Cutting 1,1′-binaphthyl into fragments: lower bounds in the Hubbard model

The molecule is C₂₀H₁₄, with the SMILES c1ccc2c(-c3cccc4ccccc34)cccc2c1. Its 20 carbons, numbered in that order, have one π orbital each, and the 23 bonds are 1–2–…–15, 16–17–18–19–20, 1–20, 4–19, 5–16, 6–15 and 10–15. The Hamiltonian is H = −t Σ hᵢⱼ + U Σ nᵢ↑nᵢ↓, where hᵢⱼ = Σσ (c†ᵢσ cⱼσ + h.c.) hops along a bond. Here t = 1 and U = 3, so energies are in units of t.

We bound E₀, the lowest energy of this finite lattice model with 20 π electrons, using interacting pieces of at most six atoms.

Bounds are rounded outwards (lower ones down, upper ones up), unless marked “about”. Gaps and percentages come from the printed numbers.

From above, the best determinant found, which breaks spin symmetry with |n↑ − n↓| up to 0.60, gives −13.457 and a matrix-product state of bond dimension 300 gives E₀ ≤ −15.729, with a hopping energy of −24.7. For a lower bound, put xᵢ = nᵢ − 1 and qᵢ = xᵢ²/2. Since Σxᵢ = 0, the on-site terms equal 3Σqᵢ. If H is cut into pieces, E₀ is at least the sum of their lowest eigenvalues, each taken over all electron numbers N and spins S (Anderson's bound).

Start with the stars (an atom and its neighbours). Each term is shared equally among those of the 20 pieces that contain it. Like pieces share a row.

piece | how many | N, S | energy ≥
−(1/2)(h₁₂ + h₂₃) + q₁ + q₂ + q₃ | 6 | 3, 1/2 | −0.9101
−(1/2)(h₁,₂₀ + h₁₉,₂₀) + q₁ + q₂₀ + (3/4)q₁₉ | 8 | 3, 1/2 | −0.9389
−(1/2)(h₃₄ + h₄₅ + h₄,₁₉) + q₃ + (3/4)(q₄ + q₅ + q₁₉) | 4 | 4, 1 | −1.2667
−(1/2)(h₄,₁₉ + h₁₈,₁₉ + h₁₉,₂₀) + (3/4)(q₄ + q₁₉) + q₁₈ + q₂₀ | 2 | 4, 1 | −1.2426

So E₀ ≥ −6×0.9101 − 8×0.9389 − 4×1.2667 − 2×1.2426 = −20.5238. The pieces' ground states disagree: ⟨h₃₄⟩ is 1.04 in {3, 4, 5, 19} but 1.37 in {2, 3, 4} (the symmetry-averaged trial state has 0.99), and ⟨q₄⟩ is 0.103 in {4, 5, 6, 16} but 0.202 in {3, 4, 5, 19} (the trial state has 0.167). Moving a little of a term to the piece where it contributes the higher energy raises the sum.

The next table tunes the shares, then adds a free-electron piece that spans the whole graph (its minimum is −Σ|one-electron levels|), and then lets overlapping pieces trade terms Sᵢ·Sⱼ, xᵢxⱼ and longer hops that cancel in the sum. A linking piece is a bond that those rings miss, with its neighbours if that makes at most six.

pieces | how many | atoms in each | equal | tuned | free piece | trades | gap/hopping energy | seconds
bonds | 23 | 2 | −33.44 | −33.39 | −24.17 | −24.17 | 34% | 0.9
stars | 20 | 3–4 | −20.53 | −18.54 | −18.54 | −18.43 | 11% | 1.3
connected triples | 32 | 3 | −22.37 | −20.81 | −19.82 | −19.77 | 16% | 2.1
hexagons with linking pieces | 5 | 6 | −18.56 | −18.12 | −17.84 | −17.58 | 7.5% | 6.8
connected sets of four | 52 | 4 | −22.58 | −18.09 | −18.09 | −17.37 | 6.6% | 14
bonds with all their neighbours | 23 | 4–6 | −20.37 | −17.87 | −17.87 | −16.94 | 4.9% | 24

For the bonds with all their neighbours, the three steps remove 54%, 0% and 20% of the equal shares' gap. The connected sets of four end above the hexagons with linking pieces, although the latter have up to six atoms. Without the free piece, the tuned bonds do worse than simply dropping U, which gives about −27.79.

Here is a whole certificate on the hexagons with linking pieces, with the shares from the column “trades” rounded. Copies are images under the twofold symmetry of H. A piece's slack is its mean in the symmetry-averaged trial state less its bound.

piece | copies | N, S | energy ≥ | slack
−(h₁₂ + h₁,₂₀ + h₂₃) − 0.1(h₁₄ + h₂,₁₉) − 0.7(h₃₄ + h₁₉,₂₀) − 0.4h₄,₁₉ + 3(q₁ + q₂ + q₃ + q₂₀) + 1.8q₄ + 1.5q₁₉ − 0.2x₄x₁₉ | 2 | 6, 0 | −3.313 | 0.299
−0.5(h₄₅ + h₅,₁₆ + h₆₇ + h₆,₁₅) − 0.1h₄,₁₅ − h₅₆ + 0.5(q₄ + q₁₅) + 2.8(q₅ + q₆) + 0.2(q₇ + q₁₆) + 0.4(x₄x₅ + x₆x₁₅) − 0.1(x₄x₁₆ + x₇x₁₅) + 0.4(S₄·S₅ + S₆·S₁₅) + 0.3(S₄·S₁₆ + S₇·S₁₅) + 0.2(S₅·S₁₆ + S₆·S₇) | 1 | 6, 0 | −2.412 | 0.443
−0.2(h₄₅ + h₄,₁₉) − 0.1(h₄,₁₇ + h₁₆,₁₉) − 0.5h₅,₁₆ − (h₁₆,₁₇ + h₁₇,₁₈) − 0.7h₁₈,₁₉ + 0.7q₄ + 0.2q₅ + 2.8q₁₆ + 3(q₁₇ + q₁₈) + 1.5q₁₉ − 0.4x₄x₅ + 0.1x₄x₁₆ + 0.2x₄x₁₉ − 0.4S₄·S₅ − 0.3S₄·S₁₆ − 0.2S₅·S₁₆ | 2 | 6, 0 | −2.368 | 0.233
0.1(h₁₄ + h₂,₁₉ + h₄,₁₅ + h₄,₁₇ + h₇,₁₀ + h₈,₁₅ + h₁₀,₁₃ + h₁₂,₁₅ + h₁₆,₁₉) − 0.3(h₃₄ + h₄₅ + h₆,₁₅ + h₉,₁₀ + h₁₀,₁₁ + h₁₄,₁₅ + h₁₈,₁₉ + h₁₉,₂₀) − 0.4(h₄,₁₉ + h₁₀,₁₅) | 1 | free | −3.929 | 0.467

So E₀ ≥ −2×3.313 − 2.412 − 2×2.368 − 3.929 = −17.703. The slacks of all copies add up to 1.974, which is this certificate's gap, and 30% of that lies in the piece on {1, 2, 3, 4, 19, 20} and its image. The best entry in the table of all the cuts gives −16.94 ≤ E₀ ≤ −15.729.